Charge transfer with four strictly correlated electrons on 7 sites of a simple cubic lattice

A finite lattice model has four electrons, at most two per site. The sites are A (1,1,0), B (2,1,0), C (1,0,1), D (0,1,1), E (1,1,1), F (2,1,1), G (1,1,2). The screened pair energy 200 exp(−r/5)/r is rounded to w = 164, 107, 82, 67, 57 at squared distances r² = 1, 2, 3, 4, 5. A pair on one site has w = 250. For 0 ≤ x ≤ 0.9 the mean occupations are ρ = A 0.9 − x, B 0.5, C 0.55, D 0.3 + x, E 0.7, F 1.05 − x, G x. A plan is a mixture of configurations (lists of occupied sites) with these means, and V(x) is the least mean repulsion of any plan.

The pair energies are
    A   B   C   D   E   F   G
A 250 164 107 107 164 107  67
B     250  82  57 107 164  57
C         250 107 164 107 107
D             250 164  67 107
E                 250 164 164
F                     250 107
G                         250

Lower bounds. For a potential u on the sites, let c be the least of repulsion minus summed u over the 161 configurations. Averaging over a plan gives V(x) ≥ c + Σ u_i ρ_i(x), a line of slope u_D + u_G − u_A − u_F. Each u below is optimal at the stated x, and a configuration that attains c is in brackets.
1. At x = 0, u = (147, 122, 65, 0, 211, 168, 0) has c = 870 − 648 = 222 (ABEF) and Σuρ = 553.15 − 315x, so V ≥ 775.15 − 315x.
2. At x = 0.9, u = (85, 0, 157, 268, 296, 77, 157) has c = 602 − 667 = −65 (ACDG) and Σuρ = 531.3 + 263x, so V ≥ 466.3 + 263x.
3. Lines 1 and 2 cross at x ≈ 0.53, where u = (32, 0, 50, 25, 218, 92, 25) has c = 562 − 174 = 388 (ADFG) and Σuρ = 313 − 74x, so V ≥ 701 − 74x.
4. Lines 1 and 3 cross at x ≈ 0.31, where u = (100, 50, 40, 0, 211, 100, 0) has c = 723 − 361 = 362 (ABEG) and Σuρ = 389.7 − 200x, so V ≥ 751.7 − 200x.
5. Lines 2 and 3 cross at x ≈ 0.70, where u = (92, 0, 132, 107, 278, 92, 107) has c = 602 − 438 = 164 (ACDG) and Σuρ = 478.7 + 30x, so V ≥ 642.7 + 30x.
6. Lines 1 and 4 cross at x ≈ 0.20, where u = (147, 122, 65, 0, 211, 147, 0) has c = 788 − 545 = 243 (ABCE) and Σuρ = 531.1 − 294x, so V ≥ 774.1 − 294x.
7. Lines 3 and 4 cross at x ≈ 0.40, where u = (32, 0, 50, 10, 203, 92, 10) has c = 602 − 184 = 418 (ACDF) and Σuρ = 298 − 104x, so V ≥ 716 − 104x.
8. Lines 3 and 5 cross at x ≈ 0.56, where u = (92, 0, 110, 85, 278, 92, 85) has c = 773 − 565 = 208 (ACEG) and Σuρ = 460 − 14x, so V ≥ 668 − 14x.
9. Lines 2 and 5 cross at x ≈ 0.76, where u = (92, 0, 157, 235, 303, 92, 132) has c = 602 − 616 = −14 (ACDG) and Σuρ = 548.35 + 183x, so V ≥ 534.35 + 183x.
10. Lines 4 and 6 cross at x ≈ 0.24, where u = (125, 100, 65, 0, 211, 125, 0) has c = 788 − 501 = 287 (ABCE) and Σuρ = 477.2 − 250x, so V ≥ 764.2 − 250x.
11. Lines 4 and 7 cross at x ≈ 0.37, where u = (82, 50, 40, 0, 193, 82, 0) has c = 723 − 325 = 398 (ABEG) and Σuρ = 342 − 164x, so V ≥ 740 − 164x.
12. Lines 5 and 9 cross at x ≈ 0.71, where u = (92, 0, 132, 210, 278, 92, 107) has c = 602 − 541 = 61 (ACDG) and Σuρ = 509.6 + 133x, so V ≥ 570.6 + 133x.
13. Lines 2 and 9 cross at x ≈ 0.85, where u = (85, 0, 157, 260, 296, 85, 157) has c = 602 − 659 = −57 (ACDG) and Σuρ = 537.3 + 247x, so V ≥ 480.3 + 247x.
14. Lines 9 and 13 cross at x ≈ 0.84, where u = (85, 0, 157, 235, 296, 85, 132) has c = 602 − 609 = −7 (ACDG) and Σuρ = 529.8 + 197x, so V ≥ 522.8 + 197x.

Upper bounds. At both ends, and wherever the highest line changes, a plan attains it:
x = 0: 0.4 ABEF + 0.25 ACDF + 0.2 ACEF + 0.1 BCEF + 0.05 ADFF costs 0.4·870 + 0.25·602 + 0.2·813 + 0.1·788 + 0.05·705 = 775.15.
Lines 1 and 6, x = 1.05/21 = 0.05: 0.35 ABEF + 0.25 ACDF + 0.2 ACEF + 0.1 BDEF + 0.05 ACFG + 0.05 BCEF costs 0.35·870 + 0.25·602 + 0.2·813 + 0.1·723 + 0.05·602 + 0.05·788 = 759.4.
Lines 6 and 10, x = 9.9/44 = 0.225: 0.325 BDEF + 0.2 ACDF + 0.2 ACEF + 0.125 ABEG + 0.1 ACFG + 0.05 ABCE costs 0.325·723 + 0.2·602 + 0.2·813 + 0.125·723 + 0.1·602 + 0.05·788 = 707.95.
Lines 10 and 4, x = 12.5/50 = 0.25: 0.3 BDEF + 0.25 ACDF + 0.15 ABEG + 0.15 ACEF + 0.1 ACFG + 0.05 BCEE costs 0.3·723 + 0.25·602 + 0.15·723 + 0.15·813 + 0.1·602 + 0.05·874 = 701.7.
Lines 4 and 11, x = 11.7/36 = 0.325: 0.25 ACDF + 0.225 BDEF + 0.2 BCEE + 0.15 ADFG + 0.1 ACFG + 0.075 ABEG costs 0.25·602 + 0.225·723 + 0.2·874 + 0.15·562 + 0.1·602 + 0.075·723 = 686.7.
Lines 11 and 7, x = 24/60 = 0.4: 0.3 ADFG + 0.2 ACDF + 0.2 BCEE + 0.15 BDEF + 0.1 BCEG + 0.05 BCDE costs 0.3·562 + 0.2·602 + 0.2·874 + 0.15·723 + 0.1·681 + 0.05·681 = 674.4.
Lines 7 and 3, x = 15/30 = 0.5: 0.4 ADFG + 0.25 BCDE + 0.1 BCEE + 0.1 BCEG + 0.1 CDEF + 0.05 BDEF costs 0.4·562 + 0.25·681 + 0.1·874 + 0.1·681 + 0.1·773 + 0.05·723 = 664.
Lines 3 and 8, x = 33/60 = 0.55: 0.35 ADFG + 0.25 BCDE + 0.15 CDEF + 0.1 BCEG + 0.1 BDEG + 0.05 BCEE costs 0.35·562 + 0.25·681 + 0.15·773 + 0.1·681 + 0.1·656 + 0.05·874 = 660.3.
Lines 8 and 5, x = 25.3/44 = 0.575: 0.3 ADFG + 0.25 BCDE + 0.175 CDEF + 0.15 BDEG + 0.1 BCEG + 0.025 ACEG costs 0.3·562 + 0.25·681 + 0.175·773 + 0.15·656 + 0.1·681 + 0.025·773 = 659.95.
Lines 5 and 12, x = 72.1/103 = 0.7: 0.4 BDEG + 0.2 CDEF + 0.15 ACDG + 0.1 BCDE + 0.1 CDFG + 0.05 ADFG costs 0.4·656 + 0.2·773 + 0.15·602 + 0.1·681 + 0.1·602 + 0.05·562 = 663.7.
Lines 12 and 9, x = 36.25/50 = 0.725: 0.45 BDEG + 0.2 CDEF + 0.175 ACDG + 0.1 CDFG + 0.05 BCDE + 0.025 CDDF costs 0.45·656 + 0.2·773 + 0.175·602 + 0.1·602 + 0.05·681 + 0.025·705 = 667.025.
Lines 9 and 14, x = 11.55/14 = 0.825: 0.45 BDEG + 0.2 CDEG + 0.125 CDDF + 0.1 CDFG + 0.075 ACDG + 0.05 BCDE costs 0.45·656 + 0.2·813 + 0.125·705 + 0.1·602 + 0.075·602 + 0.05·681 = 685.325.
Lines 14 and 13, x = 42.5/50 = 0.85: 0.45 BDEG + 0.25 CDEG + 0.15 CDDF + 0.05 ACDG + 0.05 BCDG + 0.05 CDFG costs 0.45·656 + 0.25·813 + 0.15·705 + 0.05·602 + 0.05·517 + 0.05·602 = 690.25.
Lines 13 and 2, x = 14/16 = 0.875: 0.4 BDEG + 0.3 CDEG + 0.125 CDDF + 0.1 BCDG + 0.05 DDFG + 0.025 ACDG costs 0.4·656 + 0.3·813 + 0.125·705 + 0.1·517 + 0.05·705 + 0.025·602 = 696.425.
x = 0.9: 0.4 BDEG + 0.3 CDEG + 0.1 BCDG + 0.1 CDDF + 0.05 CDDG + 0.05 DDFG costs 0.4·656 + 0.3·813 + 0.1·517 + 0.1·705 + 0.05·785 + 0.05·705 = 703.
Mixing neighbouring plans attains it in between, so V is exact throughout. Its greatest sag below its end-to-end chord is 71.07, and relative to that the largest gap was 77% with 2 lines, 20% with 3 or 4, 11% with 5 to 8, 2.4% with 9 or 10, 1.2% with 11, 0.55% with 12 and 0.38% with 13.

At a kink two potentials are optimal, so their difference stops a combination of counts n from fluctuating:
x | slope | in every optimal plan
0.05 | −315 → −294 | n(F) = 1
0.225 | −294 → −250 | n(ABF) = 2
0.25 | −250 → −200 | n(DEG) − n(B) = 1
0.325 | −200 → −164 | n(AEF) = 2
0.4 | −164 → −104 | n(AB) = 1
0.5 | −104 → −74 | n(DEG) = 2
0.55 | −74 → −14 | n(BF) = 1
0.575 | −14 → 30 | n(CDG) = 2
0.7 | 30 → 133 | n(D) = 1
0.725 | 133 → 183 | n(ABF) = 1
0.825 | 183 → 197 | n(AEF) = 1
0.85 | 197 → 247 | n(DG) = 2
0.875 | 247 → 263 | n(D) − n(F) = 1
For any bias b between 30 and 133, V(x) − bx is least at x = 0.7.